Sturmian bounds for H₈⁷⁺ as an uneven chain

Nuclei 1–8, each of charge 1, are fixed on the z axis at 0, 1, 2, 3.5, 4.5, 6, 7 and 8. An electron in ℝ³, at distances r₁, …, r₈ from them, has H = −½Δ − 1/r₁ − … − 1/r₈ in atomic units. We enclose its ground energy E.

Bounds are rounded outwards (lower ones down, upper ones up), and the ratios Mv/v up for E's lower bound and down for its upper one. Gaps and percentages of −E come from the printed bounds.

The point group D∞h makes the sites within {1,8}, {2,7}, {3,6} and {4,5} equivalent. The table gives the distances Rᵢⱼ, the potential of the other charges Zⱼ, and ⟨H⟩ (rounded up) in each nucleus's own 1s orbital. Distances, overlaps and matrices are shown rounded, but used unrounded.
site | to 1 | to 2 | to 3 | to 4 | to 5 | to 6 | to 7 | to 8 | Σ Zⱼ/Rᵢⱼ | 1s energy
1 | 0 | 1 | 2 | 3.5 | 4.5 | 6 | 7 | 8 | 2.44 | −2.64
2 | 1 | 0 | 1 | 2.5 | 3.5 | 5 | 6 | 7 | 3.20 | −3.14
3 | 2 | 1 | 0 | 1.5 | 2.5 | 4 | 5 | 6 | 3.18 | −3.29
4 | 3.5 | 2.5 | 1.5 | 0 | 1 | 2.5 | 3.5 | 4.5 | 3.26 | −3.38
Site 4 gives E ≤ −3.38, and merging all 8 units of charge gives E ≥ −32.

In the inner product of −½Δ + k²/2, k/rᵢ = Σₙ Pᵢₙ/n, where Pᵢₙ projects on the n² Sturmians of shell n about site i (hydrogen orbitals, all with exponent k). So H ≥ −k²/2 exactly when K = Σ ZᵢPᵢₙ/n is at most k (Birman–Schwinger). Past shell N, replacing 1/n by 1/(N+1) raises K and gives a lower bound on E, while replacing it by 0 gives an upper bound. As Σₙ Pᵢₙ = 1, either leaves a finite matrix.

For N = 1, K ≤ 4 + ½Σ ZᵢPᵢ₁, and that sum's nonzero eigenvalues are those of Mᵢⱼ = S(Rᵢⱼ)Zⱼ, with the overlap S(R) = (1+kR)e^(−kR). For a positive v, the top one lies between the least and greatest (Mv)ᵢ/vᵢ (Collatz–Wielandt). At k = 4.6, S(1) = 0.056, S(1.5) = 0.0080, S(2) = 0.0010 and the rest are under 0.0005. Here are M, with its columns summed over equivalent sites, and a v:
M | 1,8 | 2,7 | 3,6 | 4,5 | v | Mv/v
1 | 1.000 | 0.056 | 0.001 | <0.001 | 1 | 1.058
2 | 0.056 | 1.000 | 0.056 | <0.001 | 1 | 1.113
3 | 0.001 | 0.056 | 1.000 | 0.008 | 1 | 1.066
4 | <0.001 | <0.001 | 0.008 | 1.056 | 1 | 1.065
So K ≤ 4 + 1.113/2 ≤ 4.6, and E ≥ −10.58.
For the upper bound, K ≥ Σ ZᵢPᵢ₁. At k = 1.8, S(1) = 0.463, S(1.5) = 0.249, S(2) = 0.126, S(2.5) = 0.061, S(3.5) = 0.013, S(4) = 0.0061, S(4.5) = 0.0028, S(5) = 0.0012 and the rest are under 0.0005. Here are M, with its columns summed over equivalent sites, and a v:
M | 1,8 | 2,7 | 3,6 | 4,5 | v | Mv/v
1 | 1.000 | 0.463 | 0.126 | 0.016 | 2 | 1.907
2 | 0.463 | 1.000 | 0.464 | 0.075 | 3 | 1.847
3 | 0.126 | 0.464 | 1.006 | 0.310 | 3 | 1.863
4 | 0.016 | 0.075 | 0.310 | 1.463 | 3 | 1.857
So K reaches 1.847 ≥ 1.8, and E ≤ −1.62.

More shells, with k tuned, give these bounds in interval arithmetic. Only functions invariant under D∞h are needed, as the ground state is positive.
N | functions | tail 8/(N+1) | lower | upper | gap/(−E) | time
1 | 4 | 4 | −10.4 | −1.6 | 233% | 20 ms
2 | 12 | 8/3 | −6.18 | −2.20 | 106% | 20 ms
3 | 24 | 2 | −4.88 | −2.68 | 58% | 20 ms
4 | 40 | 8/5 | −4.33 | −2.97 | 36% | 20 ms
6 | 84 | 8/7 | −3.92 | −3.42 | 13% | 30 ms
8 | 144 | 8/9 | −3.82 | −3.65 | 4.5% | 40 ms
12 | 312 | 8/13 | −3.782 | −3.749 | 0.88% | 90 ms
16 | 544 | 8/17 | −3.777 | −3.765 | 0.32% | 0.3 s
20 | 840 | 8/21 | −3.7745 | −3.7692 | 0.14% | 0.7 s
From N = 12 to 20 the gap falls like N^−3.6. The upper bound passes site 4's −3.38 by N = 6. An uncertified Ritz calculation in 380 Gaussians gives −3.7727.

A cut only misprices the weight beyond it. Here, uncertified, are the N = 20 trial state's weights ⟨Pᵢₙ⟩ in percent, the Gaussians' ⟨1/rᵢ⟩ = −∂E/∂Zᵢ, and the same derivative of the N = 2 lower bound.
site | n=1 | 2 | 3 | 4 | 5 | 6 | 7 | 8 | 9 | n>9 | ⟨1/rᵢ⟩ | at N=2
1 | 1.0 | 3.1 | 6.2 | 8.6 | 10.7 | 13.6 | 15.2 | 13.4 | 9.1 | 19.1 | 0.302 | 1.30
2 | 6.3 | 8.0 | 10.4 | 12.3 | 15.9 | 15.9 | 11.1 | 6.5 | 4.4 | 9.2 | 0.453 | 1.67
3 | 13.8 | 14.1 | 18.5 | 17.9 | 14.2 | 7.2 | 5.3 | 3.1 | 2.1 | 3.8 | 0.638 | 1.34
4 | 32.1 | 26.9 | 18.7 | 8.5 | 6.9 | 2.5 | 2.4 | 0.3 | 0.7 | 1.0 | 0.960 | 1.06
So ⟨−½Δ⟩ ≈ −3.773 + 2×0.302 + 2×0.453 + 2×0.638 + 2×0.960 ≈ 0.93. Cutting only some sites from 20 shells to 2 drops the lower bound from −3.775 to −4.466 for {1,8} (18% of −E), −4.283 for {2,7} (13%), −4.082 for {3,6} (8.1%) and −4.055 for {4,5} (7.4%).

Changing the charge of {2,7}, at N = 20:
charge | E
0.25 | [−3.1907, −3.1871]
0.5 | [−3.3738, −3.3700]
0.75 | [−3.5648, −3.5607]
1 | [−3.7745, −3.7692]
1.25 | [−4.036, −4.025]
1.5 | [−4.396, −4.372]
E is concave in it, with slope −2⟨1/r₂⟩. So the chords from 1 to 0.75 and 1.25 prove 0.40 ≤ ⟨1/r₂⟩ ≤ 0.534.